Casimir bounds for a Heisenberg magnet on a graph of nine sites and ten bonds

Site i has spin sᵢ and spin vector Sᵢ (ħ = 1). Enclose the lowest eigenvalue E₀ of
  (a) H = 2S₁·S₂ + 2S₂·S₃ + 2S₃·S₄ + 2S₃·S₅ + S₄·S₆ + 2S₅·S₆ + 2S₅·S₇ + S₆·S₈ + S₇·S₈ + S₈·S₉, with all spins 1/2
  (b) H = S₁·S₂ + S₂·S₃ + S₃·S₄ + S₃·S₅ + S₄·S₆ + 2S₅·S₆ + 2S₅·S₇ + 2S₆·S₈ + S₇·S₈ + 2S₈·S₉, with all spins 1/2

Bounds are rounded outwards (lower ones down, upper ones up). Percentages come from the rounded numbers as printed.

(a) Giving each term its own lowest eigenvalue, E₀ ≥ −12. Larger blocks can do better, and the addition of angular momenta solves some of them.

If the spins of two groups of sites add up to p ≥ q, the scalar product of their spin vectors is at least −q(p + 1). Allowing stars (a site with some of its neighbours), write H as the sum of the left sides in
  S₃·S₄ ≥ −(1/2)·(3/2) = −3/4
  2S₂·(S₁ + S₃) ≥ −2·(1/2)·2 = −2
  S₄·(S₃ + S₆) ≥ −(1/2)·2 = −1
  2S₅·(S₃ + S₆ + S₇) ≥ −2·(1/2)·(5/2) = −5/2
  S₈·(S₆ + S₇ + S₉) ≥ −(1/2)·(5/2) = −5/4
The shared terms add up: 1 + 1 = 2 for S₃·S₄. So E₀ ≥ −15/2 = −7.5. Allowing bipartite blocks (two groups with every bond between them) gains nothing.

For an upper bound, take 3a + 4b + 3c − 2d, where a = (1,2)(3,4)(5,6)(7,8), b = (1,2)(3,4)(5,7)(6,8), c = (1,2)(3,5)(4,6)(7,8), d = (1,4)(2,3)(5,6)(7,8) are products of singlets (↑↓ − ↓↑)/√2, with the free spin up. Between two of them, Sᵢ·Sⱼ is −3/4 or 3/4 times the overlap if their bonds link i to j in an odd or even number of steps, and otherwise 0. So
  ⟨a|H|a⟩ = (3/4)(−2 − 2 − 2 − 1) = −21/4
  ⟨a|b⟩ = 1/2, ⟨a|H|b⟩ = (3/8)(−2 − 2 − 2 − 2 − 1 − 1) = −15/4
  ⟨a|c⟩ = 1/2, ⟨a|H|c⟩ = (3/8)(−2 − 2 − 2 − 1 − 2 − 1) = −15/4
  ⟨a|d⟩ = −1/2, ⟨a|H|d⟩ = (−3/8)(−2 − 2 − 2 − 2 − 1) = 27/8
  ⟨b|H|b⟩ = (3/4)(−2 − 2 − 2 − 1) = −21/4
  ⟨b|c⟩ = 1/4, ⟨b|H|c⟩ = (3/16)(−2 − 2 − 2 − 1 − 2 − 2 − 1 − 1) = −39/16
  ⟨b|d⟩ = −1/4, ⟨b|H|d⟩ = (−3/16)(−2 − 2 − 2 − 2 − 2 − 1 − 1) = 9/4
  ⟨c|H|c⟩ = (3/4)(−2 − 2 − 1 − 1) = −9/2
  ⟨c|d⟩ = −1/4, ⟨c|H|d⟩ = (−3/16)(−2 − 2 − 2 − 2 − 1 − 2 − 1) = 9/4
  ⟨d|H|d⟩ = (3/4)(−2 − 2 − 1) = −15/4
and ⟨H⟩ = [9·(−21/4) + 24·(−15/4) + 18·(−15/4) − 12·(27/8) + 16·(−21/4) + 24·(−39/16) − 16·(9/4) + 9·(−9/2) − 12·(9/4) + 4·(−15/4)]/[9 + 24·(1/2) + 18·(1/2) − 12·(−1/2) + 16 + 24·(1/4) − 16·(−1/4) + 9 − 12·(−1/4) + 4] = −675/104 ≤ −6.4903.

Hence −7.5 ≤ E₀ ≤ −6.4903, a gap of 16% of the trial energy's depth below the spectrum's mean (at 0). Numerically (uncertified) E₀ ≈ −6.8638, so the lower bound has 63% of the slack.

(b) Term by term, E₀ ≥ −21/2.

Allowing stars, write H as the sum of the left sides in
  S₂·(S₁ + S₃) ≥ −1
  S₄·(S₃ + S₆) ≥ −1
  S₅·(S₆ + S₇) ≥ −1
  S₅·(S₃ + S₆ + S₇) ≥ −5/4
  S₈·(S₆ + S₉) ≥ −1
  S₈·(S₆ + S₇ + S₉) ≥ −5/4
Here 1 + 1 = 2 for S₅·S₆, S₅·S₇, S₆·S₈, S₈·S₉. So E₀ ≥ −13/2 = −6.5. Allowing bipartite blocks gains nothing.

For an upper bound, take 2a − 2b − 2c + d, where a = (1,2)(3,4)(5,6)(8,9), b = (1,2)(3,4)(5,7)(6,8), c = (1,2)(4,6)(5,7)(8,9), d = (1,2)(3,5)(4,7)(8,9). So
  ⟨a|H|a⟩ = (3/4)(−1 − 1 − 2 − 2) = −9/2
  ⟨a|b⟩ = −1/4, ⟨a|H|b⟩ = (−3/16)(−1 − 1 − 2 − 2 − 2 − 1 − 2) = 33/16
  ⟨a|c⟩ = −1/4, ⟨a|H|c⟩ = (−3/16)(−1 − 1 − 1 − 1 − 2 − 2 − 2) = 15/8
  ⟨a|d⟩ = 1/4, ⟨a|H|d⟩ = (3/16)(−1 − 1 − 1 − 1 − 2 − 2 − 2) = −15/8
  ⟨b|H|b⟩ = (3/4)(−1 − 1 − 2 − 2) = −9/2
  ⟨b|c⟩ = 1/4, ⟨b|H|c⟩ = (3/16)(−1 − 1 − 1 − 2 − 2 − 2) = −27/16
  ⟨b|d⟩ = −1/4, ⟨b|H|d⟩ = (−3/16)(−1 − 1 − 1 − 2 − 2 − 2) = 27/16
  ⟨c|H|c⟩ = (3/4)(−1 − 1 − 2 − 2) = −9/2
  ⟨c|d⟩ = −1/4, ⟨c|H|d⟩ = (−3/16)(−1 − 1 − 1 − 1 − 2 − 2 − 2) = 15/8
  ⟨d|H|d⟩ = (3/4)(−1 − 1 − 2) = −3
and ⟨H⟩ = [4·(−9/2) − 8·(33/16) − 8·(15/8) + 4·(−15/8) + 4·(−9/2) + 8·(−27/16) − 4·(27/16) + 4·(−9/2) − 4·(15/8) − 3]/[4 − 8·(−1/4) − 8·(−1/4) + 4·(1/4) + 4 + 8·(1/4) − 4·(−1/4) + 4 − 4·(−1/4) + 1] = −45/8 = −5.625.

Hence −6.5 ≤ E₀ ≤ −5.625, a gap of 16% of the trial energy's depth below the spectrum's mean (at 0). Numerically E₀ ≈ −5.9691, so the lower bound has 61% of the slack.